Temple and Schur bounds for Fe₅ as a centred tetrahedron

Sites 1, 2, 3, 4 are Fe²⁺ (s = 2); site 5 is Fe³⁺ (s = 5/2). H = Σ J Sᵢ·Sⱼ over 10 bonds (model values, cm⁻¹):
J = 6 on 1–2, 1–3, 2–4, 3–4
J = −4 on 1–5, 3–5, 4–5
J = −3 on 2–5
J = 2 on 1–4, 2–3
Bound E(S), the lowest energy of total spin S, and find the ground state's spin.

Bounds are rounded outwards (lower ones down, upper ones up), and the squared elements w and the terms of Schur's sum are rounded up. Errors and differences come from the printed numbers.

With S(…) summing spins, H is H₀ = 2 S₁·S₄ + 2 S₂·S₃ + 6 S(1,4)·S(2,3) − 4 S(1,2,3,4)·S₅ plus V = S₂·S₅. If S(1,4), S(2,3) and S(1,2,3,4) have spins a, b and c, H₀ has Kambe's levels ε = −2 a(a+1) − 2 b(b+1) + 5 c(c+1) − 2 S(S+1) − 6.5. Also S₂·S₅ ≥ −2×(5/2 + 1) = −7.

By Weyl, a sector's nth level is at least its nth ε − 7; ρ is this bound for n = 2. Its first Kambe state has ⟨H⟩ = η ≥ E, where each bond of V adds J × projection factors × the dot product of the groups it joins. V's squared elements w to other states follow from 6j symbols, and only nonzero ones are listed. Temple gives E ≥ η − Σw/(ρ − η) if η < ρ. The Schur complement gives E ≥ L if L < ρ and Σ w/(ε − 7 − L) ≤ η − L.

S = 7/2, 76 multiplets: (a, b, c) = (4, 4, 1) at ε = −108, (3, 4, 1) at −92, (4, 3, 1) at −92, (4, 4, 2) at −88, …
  η = −108 + 1×(1/4)×(5/2) = −107.375, and ρ = −99.
  To (4, 3, 1) at −92: w = 125/64 < 1.954
  To (4, 4, 2) at −88: w = 693/64 < 10.83
  To (4, 3, 2) at −72: w = 81/64 < 1.266
  Temple: E ≥ −107.375 − 14.05/8.375 ≥ −109.053.
  Schur: L = −108.432 works, as 1.954/9.432 + 10.83/13.432 + 1.266/29.432 ≤ 0.2072 + 0.8063 + 0.0431 = 1.0566 ≤ 1.057.

S = 9/2, 67 multiplets: (a, b, c) = (4, 4, 2) at ε = −106, (3, 4, 2) at −90, (4, 3, 2) at −90, (2, 4, 2) at −78, …
  η = −106 + 1×(1/4)×5 = −104.75, and ρ = −97.
  To (4, 3, 2) at −90: w < 2.456
  To (4, 4, 3) at −76: w < 8.84
  To (4, 3, 3) at −60: w < 0.7016
  Temple: E ≥ −104.75 − 11.9976/7.75 ≥ −106.299.
  Schur: L = −105.453 works, as 2.456/8.453 + 8.84/22.453 + 0.7016/38.453 ≤ 0.2906 + 0.3938 + 0.0183 = 0.7027 ≤ 0.703.

S = 5/2, 75 multiplets: (a, b, c) = (4, 4, 0) at ε = −104, (4, 4, 1) at −94, (3, 4, 1) at −78, (4, 3, 1) at −78, …
  η = −104 + 0 = −104, and ρ = −101.
  To (4, 4, 1) at −94: w < 14.59
  To (4, 3, 1) at −78: w < 2.917
  Temple: E ≥ −104 − 17.507/3 ≥ −109.836.
  Schur: L = −106.696 works, as 14.59/5.696 + 2.917/21.696 ≤ 2.5615 + 0.1345 = 2.696 ≤ 2.696.

S = 11/2, 52 multiplets: (a, b, c) = (4, 4, 3) at ε = −98, (3, 4, 3) at −82, (4, 3, 3) at −82, (2, 4, 3) at −70, …
  η = −98 + 1×(1/4)×(15/2) = −96.125, and ρ = −89.
  To (4, 3, 3) at −82: w < 2.512
  To (4, 4, 4) at −58: w < 7.336
  To (4, 3, 4) at −42: w < 0.4031
  Temple: E ≥ −96.125 − 10.2511/7.125 ≥ −97.564.
  Schur: L = −96.692 works, as 2.512/7.692 + 7.336/31.692 + 0.4031/47.692 ≤ 0.3266 + 0.2315 + 0.0085 = 0.5666 ≤ 0.567.

Diagonalization certifies −108.11001 ≤ E(7/2) ≤ −108.11000. Errors from that upper end, relative to η − E ≈ −107.375 + 108.11 = 0.735, with Schur and Ritz keeping the lowest Kambe states exactly:
  Weyl: ≥ −115 (937%)
  Temple: ≥ −109.053 (128%)
  1 state: ≥ −108.432 (44%), ≤ −107.375 (100%)
  3 states: ≥ −108.399 (39%), ≤ −107.518 (81%)
  5 states: ≥ −108.1157 (0.78%), ≤ −108.084 (3.5%)
  9 states: ≥ −108.11100 (0.14%), ≤ −108.1027 (0.99%)
  18 states: ≥ −108.11010 (0.014%), ≤ −108.10924 (0.10%)
With the true second level, about −94.29, in place of ρ, Temple's formula would give −107.375 − 14.05/13.085 ≈ −108.449, an error of 46%.

For other spins Weyl gives E(3/2) ≥ −91 from (4, 4, 1), E(13/2) ≥ −91 from (4, 4, 4), E(15/2) ≥ −71 from (4, 4, 5), and no less for the rest. So S = 7/2 is lowest, by between −106.696 + 108.11 = 1.414 and −104.75 + 108.11001 = 3.36001 cm⁻¹.